Certifying the spin gap of 4-aminobenzaldehyde in the Hubbard model

The molecule is C₇H₇NO, with the SMILES Nc1ccc(C=O)cc1. Its nine heavy atoms, numbered in that order, have one π orbital each, and the nine bonds are 1–2–…–7, 8–9, 2–9 and 5–8. The Hamiltonian is H = −t Σ hᵢⱼ + Σ εᵢnᵢ + U Σ nᵢ↑nᵢ↓, where hᵢⱼ = Σσ (c†ᵢσ cⱼσ + h.c.) hops along a bond. Here t = 1 and U = 2, so energies are in units of t. The site energy εᵢ is −2.5 on nitrogen 1, −1 on oxygen 7, and 0 elsewhere.

For 10 π electrons in this finite lattice model, E(S) is the lowest energy with total spin S. Which spin lies lowest, and by how much?

Bounds are rounded outwards (lower ones down, upper ones up). Gaps and percentages come from the rounded numbers.

The Hückel levels are −2.9622, −2.1202, −1.5633, −1, −0.8518, 0.4318, 1, 1.4181 and 2.1477, so 10 free electrons close a shell below a gap of 1.2836. Atom by atom, the frontier orbitals are (0.28, −0.46, −0.34, 0.17, 0.48, 0.06, −0.43, 0.17, −0.34) at −0.8518 and (0.12, −0.36, 0.02, 0.35, −0.17, −0.63, 0.44, 0.35, 0.02) at 0.4318. The table has the first four of the five possible spins.

S | multiplets | free electrons | E(S) ≤ (Lanczos vector)
0 | 5,292 | −17.00 | −11.491
1 | 7,560 | −15.71 | −10.550
2 | 2,700 | −13.71 | −9.157
3 | 315 | −10.73 | −7.267

The trial states suggest Δ = E(1) − E(0) ≈ 0.941, but a positive lower bound on Δ needs a lower bound on E(1) above −11.491. We minimize ⟨H⟩ over moments for which ⟨A†B⟩ is a positive semidefinite matrix, and verify the dual solution in interval arithmetic. The sector enters as ⟨A†Z⟩ = 0 for Z = Σnᵢ − 10 and the total Sᶻ − S and S⁺, which annihilate a multiplet's top state. Moments are averaged over the symmetry (3↔9, 4↔8). Rung 0 draws A and B from 1, cᵢσ, nᵢ, nᵢ↑nᵢ↓, cᵢ↑cᵢ↓ and the spins Sᵢ, and each later rung adds a family, all together with adjoints, spin-rotated images and i ↔ j.

rung | added | moments | seconds | E(0) ≥ | E(1) ≥ | Δ ≥ | Δ ≤
0 | – | 180 and 327 | 0.3 | −14.761 | −13.529 | −2.038 | 4.211
1 | nᵢ↓cᵢ↑ on the 9 atoms | 250 and 467 | 0.4 | −11.762 | −11.025 | 0.466 | 1.212
2 | Sᶻᵢcⱼ↑ + S⁻ᵢcⱼ↓ on the 9 bonds | 470 and 924 | 1.7 | −11.603 | −10.733 | 0.758 | 1.053
3 | Sᶻᵢcₖ↑ + S⁻ᵢcₖ↓ on the 11 pairs i, k two bonds apart | 869 and 1819 | 8.5 | −11.561 | −10.696 | 0.795 | 1.011
4 | nᵢcⱼ↑ on the 9 bonds | 1318 and 2745 | 23 | −11.550 | −10.660 | 0.831 | 1.000
5 | c†ⱼ↓cᵢ↑cᵢ↓ on the 9 bonds | 1871 and 3869 | 43 | −11.523 | −10.632 | 0.859 | 0.973

Rung 1 is the first to prove Δ > 0, and the last bracket is 12% as wide as the expected gap. For the other spins, rung 1 without the condition on S⁺ gives E(S) ≥ −9.548 for all S ≥ 2. So the ground state is a singlet, and these bounds put every other spin at least 0.859 higher. The differences of each rung's two lower bounds, 0.737, 0.870, 0.865, 0.890 and 0.891 from rung 1 on, are only estimates. At rung 3, a rotation-invariant mixture with only ⟨S²⟩ ≥ 2 has 869 moments and gives E(1) ≥ −11.555, a loss of 0.859. Keeping Sᶻ = 1 but dropping the condition on S⁺ gives −10.696, with no loss at these digits.

Some uncertified moments at rung 5, beside the symmetry-averaged trial states', are:

moment | S = 0, optimum | S = 0, trial | S = 1, optimum | S = 1, trial
⟨Sᶻ₁⟩ | 0.000 | 0.000 | 0.048 | 0.053
⟨Sᶻ₂⟩ | 0.000 | 0.000 | 0.139 | 0.158
⟨Sᶻ₃⟩ | 0.000 | 0.000 | 0.039 | 0.010
⟨Sᶻ₄⟩ | 0.000 | 0.000 | 0.105 | 0.095
⟨Sᶻ₅⟩ | 0.000 | 0.000 | 0.097 | 0.103
⟨Sᶻ₆⟩ | 0.000 | 0.000 | 0.136 | 0.151
⟨Sᶻ₇⟩ | 0.000 | 0.000 | 0.292 | 0.324
⟨h₁₂⟩ | 0.702 | 0.703 | 0.763 | 0.771
⟨h₂₃⟩ | 1.167 | 1.170 | 0.988 | 0.968
⟨h₃₄⟩ | 1.307 | 1.317 | 1.322 | 1.419
⟨h₄₅⟩ | 1.137 | 1.142 | 0.863 | 0.826
⟨h₅₆⟩ | 0.838 | 0.828 | 1.165 | 1.212
⟨h₆₇⟩ | 1.614 | 1.625 | 0.959 | 0.883
electrons per orbital at −1.0000 | 1.924 | 1.935 | 1.824 | 1.904
electrons per orbital at −0.8518 | 1.920 | 1.936 | 1.228 | 1.153
electrons per orbital at 0.4318 | 0.129 | 0.114 | 0.892 | 0.968
electrons per orbital at 1.0000 | 0.075 | 0.066 | 0.161 | 0.096